Enclosing the natural occupation numbers of methyl nitrate

Methyl nitrate, CH₃NO₃, has the SMILES CO[N+](=O)[O-], whose order numbers its heavy atoms. The conformer taken has these (x, y, z) in Å and their images under x → −x: C1 (0, 0.08, 1.04), O2 (0, 0.81, −0.20), N3 (0, −0.03, −1.34), O4 (0, −1.23, −1.16), O5 (0, 0.60, −2.38), H on C1 (−0.90, −0.54, 1.13), H on C1 (0, 0.86, 1.79). Ĥ is the Coulomb Hamiltonian of 8 electrons (32 more are frozen) in 8 orbitals: 15a′² 3a″² 16a′² 4a″² of Hartree–Fock (RHF) in cc-pVDZ, and the span of their 4 most occupied MP2 natural virtuals. Its rounded integrals define a finite-basis problem, not the continuum one. Energies are in mEh, with totals counted from E(RHF) = −318.491 Eh. The Fock levels are 15a′ −523 (49% on O4), 3a″ −519 (52% on O2), 16a′ −512 (64% on O5), 4a″ −477 (54% on O5), 5a″ 216 (46% on N3), 17a′ 459 (45% on O2), 18a′ 842 and 19a′ 1028. Percentages are uncertified weights of orbitals on atoms and, below, of vectors in excitations i → a of the RHF determinant (only the largest are listed).

ψ is the lowest of 900 ¹A′ states (in Cs), and n₁ ≥ … ≥ n₈ are the eigenvalues of its spin-summed one-electron density matrix. Given sharp floors L under its energy and β under the next level, bound them from the energies E and occupations of trial states φ: configuration interaction truncated by excitation rank. Bounds are rounded outwards. Widths are taken from the printed bounds; other table entries, intermediate steps and diagnostics use unrounded values.

As an exception, sums of occupations come from their rounded bounds. The margin (±) from Weyl's inequality is rounded up.

The second ¹A′ level (73% 3a″ → 5a″), rounded down, is β = 370. A verified Cholesky factorization of Ĥ − β plus a rank-one term proves that only ψ lies below it (this step needs the whole matrix, and is not timed below). A converged Temple bound gives L ≈ −74.5561. By Eckart, the angle between φ and ψ has sin²θ ≤ (E − L)/(β − L). Half of any orbital's occupation is a probability, sin²α, and no measurement separates two states by more than their angle, so α moves by at most θ. By min–max this holds for each n_k.

CISD lies 2.5717 above L, so θ ≤ arcsin √(2.5717/444.556) ≈ 0.07614. Its n₅ = 0.0578 has α = 0.1709, so ψ's lies between 2 sin²(0.1709 − θ) and 2 sin²(0.1709 + θ), in [0.017, 0.120]. Its n₄ = 1.9465 has α = 1.4066, so ψ's lies between 2 sin²(1.4066 − θ) and 2 sin²(1.4066 + θ), in [1.886, 1.985]. Weyl's inequality with the trace distance gives only n₅ = 0.0578 ± 0.153, which does not even prove it positive. The last column divides by the uncertified true n₅ = 0.0629.
φ | dimension | ms to find φ | E − L | θ ≤ | true θ (uncertified) | n₄ of φ | of ψ | n₅ of φ | of ψ | width/n₅
RHF | 1 | <0.1 | 74.6 | 0.422 | 0.22 | 2 | [1.664, 2] | 0 | [0, 0.336] | 5.3
CISD | 81 | 0.4 | 2.57 | 0.0762 | 0.031 | 1.9465 | [1.886, 1.985] | 0.0578 | [0.017, 0.120] | 1.6
CISDT | 289 | 3 | 1.84 | 0.0644 | 0.025 | 1.9457 | [1.896, 1.980] | 0.0593 | [0.023, 0.111] | 1.4
CISDTQ | 611 | 19 | 0.0184 | 0.00643 | 0.0021 | 1.9423 | [1.9379, 1.9466] | 0.0629 | [0.0584, 0.0675] | 0.14
CISDTQ5 | 819 | 45 | 0.00640 | 0.00380 | 0.0011 | 1.9423 | [1.9397, 1.9449] | 0.0629 | [0.0602, 0.0656] | 0.086

With CISDTQ5's θ ≤ 0.00380:
occupation | φ's natural orbital | in φ | α | in ψ
n₁ | 95% 3a″ | 1.9948 | 1.5195 | [1.9939, 1.9955]
n₂ | 73% 16a′ | 1.9838 | 1.4807 | [1.9824, 1.9852]
n₃ | 73% 15a′ | 1.9817 | 1.4751 | [1.9802, 1.9832]
n₄ | 95% 4a″ | 1.9423 | 1.4001 | [1.9397, 1.9449]
n₅ | 100% 5a″ | 0.0629 | 0.1783 | [0.0602, 0.0656]
n₆ | 53% 17a′ | 0.0203 | 0.1010 | [0.0188, 0.0219]
n₇ | 70% 19a′ | 0.0085 | 0.0654 | [0.0075, 0.0096]
n₈ | 36% 17a′ | 0.0056 | 0.0532 | [0.0048, 0.0065]

The weak occupations, from n₅ on, add up to [0.091, 0.104], while 8 less the others gives [0.091, 0.104]. Between 0.02 and 1.98, a common rule for choosing active orbitals, lie n₄ to n₅, and n₆ remains undecided. Lowering L by 0.1 would widen n₅ to [0.052, 0.075], by 1 to [0.033, 0.101] and by 10 to [0.001, 0.207].

Varying C1–O2 (moving its two sides rigidly), with new orbitals, CISDTQ5 gives:
C1–O2 | E − L | β − L | θ ≤ | n₄ of φ | of ψ | n₅ of φ | of ψ
1.30 Å | 0.00496 | 441 | 0.00336 | 1.9399 (4a″) | [1.9376, 1.9422] | 0.0637 (5a″) | [0.0613, 0.0662]
1.44 Å | 0.00640 | 445 | 0.00380 | 1.9423 (4a″) | [1.9397, 1.9449] | 0.0629 (5a″) | [0.0602, 0.0656]
2.30 Å | 0.0140 | 330 | 0.00653 | 1.9590 (4a″) | [1.9551, 1.9626] | 0.0602 (5a″) | [0.0558, 0.0648]